Barta bounds for the 2pπ level of FO¹⁶⁺ at R = 0.25

An electron in ℝ³ has H = −½Δ − 9/r_A − 8/r_B in atomic units, with A and B fixed 0.25 apart. With ξ = (r_A+r_B)/0.25 and η = (r_B−r_A)/0.25, 2pπ is ρe^(iφ)f(ξ)g(η), in cylindrical ρ and φ, where f has no node and g has no node. We enclose its energy E without any integral.

Bounds are rounded outwards (lower ones down, upper ones up). Gaps come from the printed bounds.

The atomic ψ = ρe^(iφ)exp(−(9/2)r_A) has Hψ/ψ = −81/8 − 8/r_B, which has no floor. With both cusps, ρe^(iφ)exp(−(9/2)r_A − 4r_B) has Hψ/ψ = −145/8 − 18cos θ, where AB subtends θ at the electron, so −289/8 ≤ E ≤ −1/8.

For E = −32p², 2r_Ar_B(H−E) acts on fg as the sum of
X = −(ξ²−1)∂² − 4ξ∂ + p²(ξ²−1) − 4.25ξ and Y = −(1−η²)∂² + 4η∂ + p²(1−η²) − 0.25η.
X's lowest eigenvalue α and Y's lowest β grow with p and cancel at 2pπ, so α + β ≥ 0 at some p proves E ≥ −32p². By Barta's inequality they lie within the ranges of Xf/f and Yg/g for positive trial functions.

From below, take p = 0.98, t = (ξ−1)/(ξ+1) in [0,1), and f = (ξ+1)^(0.17) e^(−0.98ξ)h(t). Then Xf/f has the term (1.96×2.17 − 4.25)ξ ≥ 0.0032, and the rest is −0.6732 − 0.1989t − [t(1−t)²h″ + (2 − 5.58t − 0.34t²)h′]/h. Put h = exp(∫v dt) with v = 0.03. That makes the rest
−0.7332 − 0.0324t + 0.012t² − 0.0009t³,
which runs from −0.7332 at t = 0 to −0.7545 at 1. Adding the ξ term's 0.0032, α ≥ −0.752.
Put g = exp(∫v dη) with v = 0.07 + 0.2η. Then Yg/g = 0.9604 − 0.25η − 0.9604η² − (1−η²)(0.2049 + 0.028η + 0.04η²) + 4η(0.07 + 0.2η)
= 0.7555 + 0.002η + 0.0045η² + 0.028η³ + 0.04η⁴,
whose turning and end values are 0.7700 at η = −1, 0.7546 at −0.46 and 0.8300 at 1. So β ≥ 0.754, α + β ≥ 0.002, and E ≥ −32(0.98)² ≥ −30.74. Here and below, coefficients are shown rounded, but each step and value uses the exact ones.

From above, take p = 0.976, and f = (ξ+1)^(0.177) e^(−0.976ξ)h(t). Then Xf/f has the term (1.952×2.177 − 4.25)ξ ≤ −0.000496, and the rest is −0.6995 − 0.2083t − [t(1−t)²h″ + (2 − 5.55t − 0.354t²)h′]/h. Put h = exp(∫v dt) with v = 0.035. That makes the rest
−0.7695 − 0.0153t + 0.0148t² − 0.0012t³,
whose turning and end values are −0.7695 at t = 0, −0.7736 at 0.55 and −0.7712 at 1. Adding the ξ term's −0.000496, α ≤ −0.770.
Put g = exp(∫v dη) with v = 0.064 + 0.188η. Then Yg/g = 0.9526 − 0.25η − 0.9526η² − (1−η²)(0.1921 + 0.0241η + 0.0353η²) + 4η(0.064 + 0.188η)
= 0.7605 − 0.0181η − 0.0438η² + 0.0241η³ + 0.0353η⁴,
whose turning and end values are 0.7460 at η = −1, 0.7622 at −0.19, 0.7431 at 0.68 and 0.7580 at 1. So β ≤ 0.763, α + β ≤ −0.007, and E ≤ −32(0.976)² ≤ −30.48.

At p = 0.98, α's floor −0.752 becomes −0.87 without the coefficient 0.03. At p = 0.98, β's floor 0.754 becomes 0.55 without the coefficient 0.07 and −0.03 without the coefficient 0.2. Without (ξ+1)^(0.17), Xf/f would fall like −0.33ξ and give no bound.

Tuning p and the polynomials in the two exponents, of the listed degrees in t and η, gives these bounds on E. It starts from a fit to the finite-difference results below. The slack is how far the floors lie under α and β at the true p.
degrees | lower | upper | gap/(−E) | slack under α, β | time
0, 0 | −38.4 | −28.8 | 31% | 0.1, 1 | 4 ms
0, 1 | −36.2 | −29.0 | 24% | 0.1, 0.8 | 30 ms
1, 2 | −30.611 | −30.536 | 0.25% | 0.0003, 0.003 | 70 ms
1, 3 | −30.605 | −30.554 | 0.17% | 0.0003, 0.002 | 70 ms
2, 4 | −30.59298 | −30.59200 | 0.0032% | <10⁻⁶, 0.0001 | 90 ms
3, 6 | −30.592370 | −30.592349 | 6.9×10⁻⁵% | <10⁻⁶, 1×10⁻⁶ | 0.1 s

Finite differences, uncertified, give E ≈ −30.5924 and α = −β ≈ −0.7571. At degree 2, the best Yg/g touches its floor at −0.69 (weight 0.29) and 0.33 (weight 0.71), the weights being the Lagrange multipliers of the search for the highest floor. As a distribution these have ⟨η⟩ = 0.03 and ⟨η²⟩ = 0.22, against the true 0.03 and 0.21.